Bounds without integrals for a linear rotor in an axial field

(a) A linear rotor has H = L² + V with V = 4 cos²θ, in units of its rotational constant. E₀ is its lowest energy. Enclose E₀ between the extremes of local energies.
(b) As in (a), with V = 6 cos²θ.
(c) As in (a), with V = 16 cos²θ.

Bounds are rounded outwards (lower ones down, upper ones up). Gaps and percentages come from the rounded numbers as printed.

(a) The ground state has no node, so work among functions of θ alone. Here ∇²ψ = ψ″ + ψ′ cot θ, with weight sin θ. With c = cos θ ∈ [−1, 1], V = 4c².

The positive function φ = exp(−∫W dθ) has the local energy U = Hφ/φ = V + div W − W², where div W = W′ + W cot θ. Barta's inequality gives E₀ ≥ inf U. If φ has finite energy, its energy is an average of U, so E₀ ≤ sup U too.

With W = ac sin θ, U = a²c⁴ + (−a² + 3a + 4)c² − a, and inf U is largest near a = −1.10. For W = −(7c/6) sin θ,
  div W = 7/6 − 7c²/2 and W² = 49c²/36 − 49c⁴/36
  U = 49c⁴/36 − 31c²/36 + 7/6
  U − 41/40 = 49c⁴/36 − 31c²/36 + 17/120 = (49/36)(c² − 31/98)² + 193/35280 ≥ 0
so E₀ ≥ 41/40 > 1.02.

The same form can make sup U small instead. For W = −(4c/3) sin θ,
  div W = 4/3 − 4c² and W² = 16c²/9 − 16c⁴/9
  U = 16c⁴/9 − 16c²/9 + 4/3
  4/3 − U = 16c²/9 − 16c⁴/9 = (16/9)c²(1 − c²) ≥ 0
so E₀ ≤ 4/3 < 1.34. Here φ is smooth and bounded.

So 1.02 ≤ E₀ ≤ 1.34, a gap of 28% of the zero-point energy. Numerically (uncertified) E₀ ≈ 1.128. On the same scale the lower bound misses it by 9.6%, and the upper by 19%.

(b) With c = cos θ ∈ [−1, 1], V = 6c².

With W = ac sin θ, U = a²c⁴ + (−a² + 3a + 6)c² − a, and inf U is largest near a = −1.51. For W = −(3c/2) sin θ,
  div W = 3/2 − 9c²/2 and W² = 9c²/4 − 9c⁴/4
  U = 9c⁴/4 − 3c²/4 + 3/2
  U − 23/16 = 9c⁴/4 − 3c²/4 + 1/16 = (9/4)(c² − 1/6)² ≥ 0
so E₀ ≥ 23/16 > 1.437.

The same form can make sup U small instead. For W = −2c sin θ,
  div W = 2 − 6c² and W² = 4c² − 4c⁴
  U = 4c⁴ − 4c² + 2
  2 − U = 4c² − 4c⁴ = 4c²(1 − c²) ≥ 0
so E₀ ≤ 2. Here φ is smooth and bounded.

With W = (bc³ + ac) sin θ, U = b²c⁸ + (2ab − b²)c⁶ + (a² − 2ab + 5b)c⁴ + (−a² + 3a − 3b + 6)c² − a, and inf U is largest near a = −1.55 and b = −0.431. For W = (−2c³/5 − 31c/20) sin θ,
  div W = −2c⁴ − 69c²/20 + 31/20 and W² = −4c⁸/25 − 27c⁶/25 − 93c⁴/80 + 961c²/400
  U = 4c⁸/25 + 27c⁶/25 − 67c⁴/80 + 59c²/400 + 31/20
  U − 2471/1600 = (c² − 3/8)²(4c⁴/25 + 6c²/5 + 1/25) + 7c²/800 ≥ 0
so E₀ ≥ 2471/1600 > 1.544.

The same form can make sup U small instead. For W = (−5c³/8 − 25c/16) sin θ,
  div W = −25c⁴/8 − 45c²/16 + 25/16 and W² = −25c⁸/64 − 25c⁶/16 − 125c⁴/256 + 625c²/256
  U = 25c⁸/64 + 25c⁶/16 − 675c⁴/256 + 191c²/256 + 25/16
  813/500 − U = (c² − 1/6)²(1 − c²)(25c²/64 + 25/12) + (19/3375 − c²/216) ≥ 0
so E₀ ≤ 813/500 = 1.626. Here φ is smooth and bounded.

So 1.544 ≤ E₀ ≤ 1.626, a gap of 5.2% of the zero-point energy. Numerically (uncertified) E₀ ≈ 1.5712. On the same scale the lower bounds 1.437 and 1.544 miss it by 8.5% and 1.7%, and the upper bounds 2.000 and 1.626 by 27% and 3.5%.

(c) With c = cos θ ∈ [−1, 1], V = 16c².

With W = ac sin θ, U = a²c⁴ + (−a² + 3a + 16)c² − a, and inf U is largest near a = −3.02. For W = −3c sin θ,
  div W = 3 − 9c² and W² = 9c² − 9c⁴
  U = 9c⁴ − 2c² + 3
  U − 26/9 = 9c⁴ − 2c² + 1/9 = 9(c² − 1/9)² ≥ 0
so E₀ ≥ 26/9 > 2.88.

The same form can make sup U small instead. For W = −(11c/2) sin θ,
  div W = 11/2 − 33c²/2 and W² = 121c²/4 − 121c⁴/4
  U = 121c⁴/4 − 123c²/4 + 11/2
  11/2 − U = 123c²/4 − 121c⁴/4 = c²(123/4 − 121c²/4) ≥ 0
so E₀ ≤ 11/2 = 5.5. Here φ is smooth and bounded.

With W = (bc³ + ac) sin θ, U = b²c⁸ + (2ab − b²)c⁶ + (a² − 2ab + 5b)c⁴ + (−a² + 3a − 3b + 16)c² − a, and inf U is largest near a = −3.12 and b = −1.24. For W = (−63c³/50 − 78c/25) sin θ,
  div W = −63c⁴/10 − 279c²/50 + 78/25 and W² = −3969c⁸/2500 − 15687c⁶/2500 − 234c⁴/125 + 6084c²/625
  U = 3969c⁸/2500 + 15687c⁶/2500 − 1107c⁴/250 + 857c²/1250 + 78/25
  U − 6207/2000 = (c² − 1/3)²(3969c⁴/2500 + 18333c²/2500 + 129/1250) + (453/2500)(c² − 1/6)² ≥ 0
so E₀ ≥ 6207/2000 > 3.10.

The same form can make sup U small instead. For W = (−16c³/5 − 16c/5) sin θ,
  div W = 16/5 − 16c⁴ and W² = −256c⁸/25 − 256c⁶/25 + 256c⁴/25 + 256c²/25
  U = 256c⁸/25 + 256c⁶/25 − 656c⁴/25 + 144c²/25 + 16/5
  57/16 − U = (c² − 1/8)²[(1 − c²)(256c²/25 + 576/25) + 4/25] + 6c²/25 ≥ 0
so E₀ ≤ 57/16 < 3.57. Here φ is smooth and bounded.

So 3.10 ≤ E₀ ≤ 3.57, a gap of 15% of the zero-point energy. Numerically (uncertified) E₀ ≈ 3.172. On the same scale the lower bounds 2.88 and 3.10 miss it by 9.2% and 2.3%, and the upper bounds 5.50 and 3.57 by 73% and 13%.